Pairing of 14 active spin-½ fermions in momentum shells of a periodic cube: quasi-spin bounds

The model keeps six levels at ε = 0, 1, 2, 3, 4, 5 (in model units), with room for Ω = 1, 6, 12, 8, 6, 24 time-reversed pairs. All 14 spin-½ fermions are paired (seniority 0). With p_j pairs in level j, and S₊ = Σ S_j₊ creating a pair in any state,
H = 2 p₂ + 4 p₃ + 6 p₄ + 8 p₅ + 10 p₆ − G S₊S₋, G = 0.15.
Bound the lowest energy E in this sector.

Bounds are rounded outwards (lower ones down, upper ones up), and the terms that go into them to the safe side. Gaps come from the printed numbers, unless stated otherwise.

The levels are quasi-spins 1/2, 3, 6, 4, 3, 12, with S_j₊S_j₋ = p_j(Ω_j − p_j + 1). The Fermi sea p = (1, 6, 0, 0, 0, 0) gives E ≤ 12 − 0.15·(1·1 + 6·1) = 10.95. The total quasi-spin is ≤ 57/2, so its Casimir gives S₊S₋ ≤ 7·51 = 357 and E ≥ 12 − 0.15·357 = −41.55. The state φ that attains 357 fills each level to 7/57, and has energy (7/57)·396 − 53.55 ≤ −4.91.

Cooper pairs as bosons. Since p_j ≥ S_j₊S_j₋/Ω_j, Cauchy–Schwarz shows that each pair has at least the energy z, for any z < 0 with G Σ Ω_j/(2ε_j − z) ≤ 1. At z = −2.848 that sum is 0.15·(1/2.848 + 6/4.848 + 12/6.848 + 8/8.848 + 6/10.848 + 24/12.848) < 1, so E ≥ 7·(−2.848) ≥ −19.94.

Cauchy–Schwarz. With weights w = 0.06, 0.16, 0.26, 0.15, 0.09, 0.28 of sum 1, S₊S₋ ≤ Σ S_j₊S_j₋/w_j, so H ≥ Σ f_j(p_j) with convex f_j:
f₁ = −(0.15/0.06) p(2 − p), increments −2.50
f₂ = 2 p − (0.15/0.16) p(7 − p), increments −3.63, −1.75, 0.13, 2.00, 3.88, 5.75
f₃ = 4 p − (0.15/0.26) p(13 − p), increments −2.92, −1.77, −0.62, 0.54, …, 9.77
f₄ = 6 p − (0.15/0.15) p(9 − p), increments −2.00, 0, 2.00, 4.00, 6.00, 8.00, 10.00, 12.00
f₅ = 8 p − (0.15/0.09) p(7 − p), increments −2.00, 1.33, 4.67, 8.00, 11.33, 14.67
f₆ = 10 p − (0.15/0.28) p(25 − p), increments −2.86, −1.79, −0.71, 0.36, …, 21.79
The 7 smallest increments end at −1.79 (next: −1.77) and give p = (1, 1, 1, 1, 1, 2), so E ≥ −2.5 − 3.625 − 2.924 − 2 − 2 − 4.643 ≥ −17.70.

Two-level pieces. Write H as a sum of five pieces, each with one step of the spectrum and a share of G, so that E is at least the sum of their minima. With q pairs above level k, a piece is tridiagonal in q, for two quasi-spins that Perron–Frobenius makes maximal.
k | piece | quasi-spins | q | lowest ≥
1 | 2 q − 0.0015 S₊S₋ | 1/2, 28 | 6 to 7 | 11.539
2 | 2 q − 0.042 S₊S₋ | 7/2, 25 | 0 to 7 | −4.542
3 | 2 q − 0.042 S₊S₋ | 19/2, 19 | 0 to 7 | −8.273
4 | 2 q − 0.036 S₊S₋ | 27/2, 15 | 0 to 7 | −8.248
5 | 2 q − 0.0285 S₊S₋ | 33/2, 12 | 0 to 7 | −7.065
Piece 1 has diagonal (11.5395, 13.475) and off-diagonal −0.0015·(√350). Shifted by −11.539, its pivots are 0.000500, 0.36 > 0.
Piece 2 has diagonal (−0.294, −0.604, −0.746, −0.72, −0.526, −0.164, 0.366, 1.064) and off-diagonal −0.042·(√350, √1176, √2160, √3008, √3450, √3240, √2156). Shifted by 4.542, its pivots are 4.25, 3.79, 3.25, 2.65, 2.01, 1.35, 0.690, 0.093 > 0.
Piece 3 has diagonal (−3.822, −3.124, −2.258, −1.224, −0.022, 1.348, 2.886, 4.592) and off-diagonal −0.042·(√3458, √6216, 90, √8960, √8670, √7128, √4256). Shifted by 8.273, its pivots are 4.45, 3.78, 3.11, 2.46, 1.82, 1.24, 0.986, 5.2 > 0.
Summing all five, E ≥ −16.59.

Barta. No off-diagonal element of H is positive, so E is at least the least local energy Hψ/ψ of any ψ > 0. With the amplitude Π x_j^p_j on each placement of the 7 pairs, Hψ/ψ = Σ 2ε_j p_j − G[7 + (Σ p_j/x_j)(Σ (Ω_j − p_j) x_j)]. For x = 1, 0.6955, 0.4848, 0.3747, 0.3053, 0.2577, the five lowest of the 538 fillings p and the highest are
(0, 0, 0, 7, 0, 0): 42 − 0.15·(7 + 18.682·19.3819) ≥ −13.37
(0, 0, 7, 0, 0, 0): 28 − 0.15·(7 + 14.439·18.6112) ≥ −13.36
(0, 0, 0, 0, 0, 7): 70 − 0.15·(7 + 27.1634·20.2009) ≥ −13.36
(1, 0, 6, 0, 0, 0): 24 − 0.15·(7 + 13.3763·18.096) ≥ −13.36
(1, 6, 0, 0, 0, 0): 12 − 0.15·(7 + 9.627·16.8318) ≥ −13.36
(1, 2, 0, 0, 0, 4): 44 − 0.15·(7 + 19.3976·18.583) ≥ −11.12
So E ≥ −13.37.

The projected BCS state (S₁₊ + 0.69 S₂₊ + 0.5 S₃₊ + 0.38 S₄₊ + 0.31 S₅₊ + 0.25 S₆₊)⁷|0⟩/7! has a squared norm of about 1036, the t⁷ coefficient of (1 + t) (1 + 0.4761 t)⁶ (1 + 0.25 t)¹² (1 + 0.1444 t)⁸ (1 + 0.0961 t)⁶ (1 + 0.0625 t)²⁴. It has ⟨p⟩ ≈ 0.480, 1.79, 2.16, 0.889, 0.459, 1.22 and, from unrounded values, Σ 2ε_j⟨p_j⟩ ≤ 33.42601 and ⟨S₊S₋⟩ ≥ 305.08213, so E ≤ 33.42601 − 0.15·305.08213 ≤ −12.3363. Barta's least and greatest local energies Hψ/ψ for a converged ψ > 0 (538 components, 30 ms) give −12.3432 ≤ E ≤ −12.3431, with ⟨p⟩ ≈ 0.480, 1.79, 2.14, 0.891, 0.445, 1.25. That upper bound is a gain of 23.2931 on the sea, of which this projected state misses 0.029%.

The column G = 0.15 gives the gap from each lower bound above to −12.3431, as a share of that gain. The other two use their own gains, and retuned, unrounded bounds.
method | G = 0.0375 | G = 0.15 | G = 0.6 | time
Casimir | 5341% | 125% | 20% | <1 ms
bosons | 25% | 33% | 11% | 0.2 s
Cauchy–Schwarz | 187% | 23% | 9.4% | 0.2 s
two-level pieces | 654% | 18% | 0.66% | 0.1 s
Barta | 350% | 4.4% | 0.13% | 90 ms